A two-dimensional donor in a disc with a magnetic field and a flux line: local-energy bounds

In effective atomic units, H = ½(−i∇ + A)² − 1/r acts in the 2D continuum region r < 1, with ψ = 0 at r = 1. The vector potential A_φ = 4r + 0.5/r describes a uniform field B = 8 and a line of 0.5 flux quanta at the centre. States go as e^(imφ). The wave function is regular at r = 0. Bound E, the lowest level with m = 0, from both sides. Levels are counted within that sector.

Bounds, including intermediate ones, are rounded outwards (lower ones down, upper ones up). Gaps and shortfalls come from the printed numbers.

Here ½(m/r + A_φ)² = 0.125/r² + 2 + 8r², so the kinetic energy has angular momentum 1/2. The terms 2 + 8r² are at least 2. Removing the wall at r = 1 lowers every level, to the Coulomb level n = 1/2 + 1/2 = 1, so E ≥ −1²/(2·1²) + 2 = 1.500. A share 0.32 of the kinetic energy holds −1/r above its level n = 1, −0.5/0.32. The other 0.68 sees the empty cavity, whose lowest level exceeds 4.934, so E ≥ 0.68·4.934 − 0.5/0.32 + 2 ≥ 3.792. The tangent 1/r ≤ (3/32)/r² + 8/3 turns the empty cavity's Bessel order 1/2 into 1/4. That function's first positive zero exceeds 2.78, so E ≥ 2.78²/2 − 8/3 + 2 ≥ 3.197.

Put r = x and write the radial function as r^(1/2) f(x). On 0 < x < 1,
  Hf = [−x f″ − 2f′ − (2 − 4x − 16x³)f]/(2x).
The boundary condition is f(1) = 0. If f > 0 inside, E lies between the extremes of the local energy e = Hf/f (Barta). For e to stay finite, f needs f′(0) = −f(0) (the cusp) and f″(1) = −2f′(1).

For f = a₀ + a₁x + a₂x² + a₃x³ that means a₀ + a₁ = 0, a₀ + a₁ + a₂ + a₃ = 0 and a₁ + 3a₂ + 6a₃ = 0, so f = 3 − 3x − x² + x³ = (1 − x)(3 − x²). Then e = (12 + x + 22x² − 8x⁴)/(3 − x²), which is least at x = 0 and greatest at x = 1, so 4 ≤ E ≤ 13.5.

Degree 4 allows:
  f = (1 − x)(7 − 9x² + 5x³) = 7 − 7x − 9x² + 14x³ − 5x⁴,
  f′ = −7 − 18x + 42x² − 20x³,
  f″ = −18 + 84x − 60x²,
  2x·Hf = 96x − 178x² + 148x³ − 46x⁴ − 164x⁵ + 224x⁶ − 80x⁷,
  e = (48 − 41x + 33x² + 10x³ − 72x⁴ + 40x⁵)/(7 − 9x² + 5x³).
Expand both polynomials in x^j(1 − x)^(5 − j):
j | numerator | denominator | ratio
0 | 48 | 7 | 6.86
1 | 199 | 35 | 5.69
2 | 349 | 61 | 5.72
3 | 343 | 48 | 7.15
4 | 123 | 18 | 6.83
5 | 18 | 3 | 6.00
The denominators are positive, so f has no other zero and e is a weighted mean of the ratios. Rows 1 and 3, rounded outwards, prove 5.68 ≤ E ≤ 7.15. Subdivision sharpens that to 6.00 ≤ E ≤ 6.86, with e least at x = 1.

Degree 9 does better:
  f = (1 − x)(53 − 58x² − 9x³ + 45x⁴ + 28x⁵ − 66x⁶ + 35x⁷ − 6x⁸) = 53 − 53x − 58x² + 49x³ + 54x⁴ − 17x⁵ − 94x⁶ + 101x⁷ − 41x⁸ + 6x⁹,
  f′ = −53 − 116x + 147x² + 216x³ − 85x⁴ − 564x⁵ + 707x⁶ − 328x⁷ + 54x⁸,
  f″ = −116 + 294x + 648x² − 340x³ − 2820x⁴ + 4242x⁵ − 2296x⁶ + 432x⁷,
  2x·Hf = 666x − 684x² − 562x³ − 250x⁴ + 3270x⁵ − 4752x⁶ + 3238x⁷ − 326x⁸ − 1680x⁹ + 1640x¹⁰ − 656x¹¹ + 96x¹²,
  e = (333 − 9x − 290x² − 415x³ + 1220x⁴ − 1156x⁵ + 463x⁶ + 300x⁷ − 540x⁸ + 280x⁹ − 48x¹⁰)/(53 − 58x² − 9x³ + 45x⁴ + 28x⁵ − 66x⁶ + 35x⁷ − 6x⁸).
Expand both polynomials in x^j(1 − x)^(10 − j):
j | numerator | denominator | ratio
0 | 333 | 53 | 6.2830
1 | 3321 | 530 | 6.2660
2 | 14614 | 2327 | 6.2802
3 | 36901 | 5887 | 6.2682
4 | 59369 | 9488 | 6.2573
5 | 63991 | 10217 | 6.2632
6 | 46954 | 7504 | 6.2572
7 | 23431 | 3748 | 6.2516
8 | 7704 | 1230 | 6.2634
9 | 1516 | 242 | 6.2645
10 | 138 | 22 | 6.2727
Rows 7 and 0, rounded outwards, prove 6.2516 ≤ E ≤ 6.2831. Subdivision sharpens that to 6.2588 ≤ E ≤ 6.2831, with e least near x = 0.67.

The next level in the sector is Δ ≈ 14.9 higher. Polynomials fitted to flatten e about a numerical solution's energy, checked exactly, give:
degree | lower | upper | gap/Δ | seconds
5 | 5.97 | 6.69 | 0.048 | 0.007
7 | 6.243 | 6.287 | 0.0030 | 0.009
9 | 6.26433 | 6.26519 | 5.8e-5 | 0.01
11 | 6.264746 | 6.264769 | 1.5e-6 | 0.02
14 | 6.26475771 | 6.26475791 | 1.3e-8 | 0.03

At E ≈ 6.265 the eigenfunction's series begins 1 − x − 1.09x² + 0.892x³ + 1.17x⁴ − 0.865x⁵, and f/53 begins 1 − x − 1.09x² + 0.925x³ + 1.02x⁴ − 0.321x⁵. The printed f of degree 9 has ⟨r⟩ ≈ 0.4344, against 0.4345 for the eigenfunction (both uncertified). Its bounds are 0.0016 Δ apart, while its mean energy is only 8.6e-8 Δ above E (from unrounded values). The comparison bounds fall short of the best upper bound by 0.32 Δ (free atom), 0.17 Δ (shared kinetic energy) and 0.21 Δ (inverse-square tangent).

The sector's lowest level of H + gr² is concave in g, with slope ⟨r²⟩. Local-energy bounds put it above 6.286801 at g = 0.1, above 6.242677 at g = −0.1 and below 6.264758 at g = 0. The two chords give 0.22043 ≤ ⟨r²⟩ ≤ 0.22081.